Sharing out the kinetic energy in H₆⁵⁺ as a piece of the body-centred cubic lattice

Nuclei 1–6, each of charge 1, are fixed at (0,1,1), (0,3,1), (1,0,0), (1,2,2), (2,1,1) and (3,2,2), in units of 1/√3. An electron in ℝ³, at distances r₁, …, r₆ from them, has H = −½Δ − 1/r₁ − … − 1/r₆ in atomic units. How well do fragments of fewer than 6 nuclei bound its ground energy E from below?

Bounds are rounded outwards (lower ones down, upper ones up). Gaps, and the percentages of them closed, come from the printed bounds.

The point group is C₁, and no two sites are equivalent. The distances are
site | to 1 | to 2 | to 3 | to 4 | to 5 | to 6
1 | 0 | 1.15 | 1 | 1 | 1.15 | 1.91
2 | 1.15 | 0 | 1.91 | 1 | 1.63 | 1.91
3 | 1 | 1.91 | 0 | 1.63 | 1 | 2
4 | 1 | 1 | 1.63 | 0 | 1 | 1.15
5 | 1.15 | 1.63 | 1 | 1 | 0 | 1
6 | 1.91 | 1.91 | 2 | 1.15 | 1 | 0

If H is an average of Hamiltonians with charges on fewer sites, E is at least the average of their ground energies, since H's ground state is a trial state for each of these fragments. Single atoms do best with charge 6 each and the weights 1/6, 1/6, 1/6, 1/6, 1/6 and 1/6, which gives E ≥ −18. For more sites, a search with linear programs picks weights, and charges in steps of 0.5. Beyond pairs it skips some sets of sites, favouring the most spread out. Pairs are certified in spheroidal coordinates, larger fragments by Birman–Schwinger.

With nearest-neighbour pairs:
−½Δ − 3/r₁ − 3/r₃ (sites 1 apart) ≥ −8.199, weight 1/3
−½Δ − 3/r₂ − 3/r₄ (sites 1 apart) ≥ −8.199, weight 1/3
−½Δ − 3/r₅ − 3/r₆ (sites 1 apart) ≥ −8.199, weight 1/3
The charges add up: (1/3)(3) = 1 on {1}; (1/3)(3) = 1 on {2}; (1/3)(3) = 1 on {3}; (1/3)(3) = 1 on {4}; (1/3)(3) = 1 on {5}; (1/3)(3) = 1 on {6}. So E ≥ −(1/3)(8.199) − (1/3)(8.199) − (1/3)(8.199) ≥ −8.199.

With all pairs:
−½Δ − 3/r₁ − 3/r₆ (sites 1.91 apart) ≥ −6.197, weight 1/3
−½Δ − 3/r₂ − 3/r₅ (sites 1.63 apart) ≥ −6.573, weight 1/3
−½Δ − 3/r₃ − 3/r₄ (sites 1.63 apart) ≥ −6.573, weight 1/3
The charges add up: (1/3)(3) = 1 on {1}; (1/3)(3) = 1 on {2}; (1/3)(3) = 1 on {3}; (1/3)(3) = 1 on {4}; (1/3)(3) = 1 on {5}; (1/3)(3) = 1 on {6}. So E ≥ −(1/3)(6.197) − (1/3)(6.573) − (1/3)(6.573) ≥ −6.448.

With triples:
−½Δ − 1.5/r₁ − 2/r₂ − 2/r₅ (sites 1.15, 1.15, 1.63 apart) ≥ −5.133, weight 6/17
−½Δ − 2/r₁ − 2/r₂ − 2.5/r₅ ≥ −6.596, weight 1/17
−½Δ − 2/r₁ − 2.5/r₂ − 2.5/r₅ ≥ −7.142, weight 1/17
−½Δ − 2/r₁ − 1.5/r₄ − 2/r₆ (sites 1, 1.91, 1.15 apart) ≥ −5.097, weight 2/17
−½Δ − 2/r₂ − 2.5/r₃ − 2/r₄ (sites 1.91, 1, 1.63 apart) ≥ −5.999, weight 1/68
−½Δ − 2/r₃ − 2/r₄ − 1.5/r₆ (sites 1.63, 2, 1.15 apart) ≥ −4.740, weight 1/17
−½Δ − 2.5/r₃ − 2/r₄ − 2/r₆ ≥ −5.766, weight 23/68
The charges add up: (6/17)(1.5) + (1/17)(2) + (1/17)(2) + (2/17)(2) = 1 on {1}; (6/17)(2) + (1/17)(2) + (1/17)(2.5) + (1/68)(2) = 1 on {2}; (1/68)(2.5) + (1/17)(2) + (23/68)(2.5) = 1 on {3}; (2/17)(1.5) + (1/68)(2) + (1/17)(2) + (23/68)(2) = 1 on {4}; (6/17)(2) + (1/17)(2.5) + (1/17)(2.5) = 1 on {5}; (2/17)(2) + (1/17)(1.5) + (23/68)(2) = 1 on {6}. So E ≥ −(6/17)(5.133) − (1/17)(6.596) − (1/17)(7.142) − (2/17)(5.097) − (1/68)(5.999) − (1/17)(4.740) − (23/68)(5.766) ≥ −5.537.

With quadruples:
−½Δ − 1.5/r₁ − 1.5/r₂ − 1.5/r₅ − 1.5/r₆ (sites 1.15, 1.15, 1.91, 1.63, 1.91, 1 apart) ≥ −5.083, weight 1/3
−½Δ − 1.5/r₁ − 1.5/r₃ − 1.5/r₄ − 1.5/r₆ (sites 1, 1, 1.91, 1.63, 2, 1.15 apart) ≥ −5.190, weight 1/3
−½Δ − 1.5/r₂ − 1.5/r₃ − 1.5/r₄ − 1.5/r₅ (sites 1.91, 1, 1.63, 1.63, 1, 1 apart) ≥ −5.370, weight 1/3
The charges add up: (1/3)(1.5) + (1/3)(1.5) = 1 on {1}; (1/3)(1.5) + (1/3)(1.5) = 1 on {2}; (1/3)(1.5) + (1/3)(1.5) = 1 on {3}; (1/3)(1.5) + (1/3)(1.5) = 1 on {4}; (1/3)(1.5) + (1/3)(1.5) = 1 on {5}; (1/3)(1.5) + (1/3)(1.5) = 1 on {6}. So E ≥ −(1/3)(5.083) − (1/3)(5.190) − (1/3)(5.370) ≥ −5.215.

All 6 nuclei together, with 8 Sturmian shells each, give −5.0157 ≤ E ≤ −5.0067 in 2.5 s. Gaps are measured from −5.0067.
fragments | site sets tried | lower | gap/(−E) | previous gap closed | added time
atoms | 6 | −18 | 260% | – | –
nearest-neighbour pairs | 6 | −8.199 | 64% | 75% | 0.2 s
all pairs | 15 | −6.448 | 29% | 55% | 0.4 s
triples | 9 | −5.537 | 11% | 63% | 24 s
quadruples | 6 | −5.215 | 4.2% | 61% | 33 s

By weight, the chosen pairs are 1.72 apart, against 1.36 over all 15 pairs. Searching again without one pair takes −6.448 to −6.865 for {3,4}, −6.809 for {1,6} and −6.809 for {2,5}. The pair bound lets each fragment choose its own state, with these uncertified moments:
state | ⟨−½Δ⟩ | ⟨1/r⟩ at 1 | ⟨1/r⟩ at 2 | ⟨1/r⟩ at 3 | ⟨1/r⟩ at 4 | ⟨1/r⟩ at 5 | ⟨1/r⟩ at 6
{1,6}, charges 3, 3 | 4.09 | 1.71 | – | – | – | – | 1.71
{2,5}, charges 3, 3 | 3.96 | – | 1.76 | – | – | 1.76 | –
{3,4}, charges 3, 3 | 3.96 | – | – | 1.76 | 1.76 | – | –
all 6 | 1.4 | 1.21 | 0.888 | 0.916 | 1.32 | 1.30 | 0.828
On average they pay 4.00 of kinetic energy for 10.4 of attraction, where the real state pays 1.4 for 6.4.

The nuclei repel by at least 11.88, so the −8.199 from nearest-neighbour pairs, unlike the atoms' bound, puts this geometry above −0.5, the energy of hydrogen and 5 distant bare nuclei.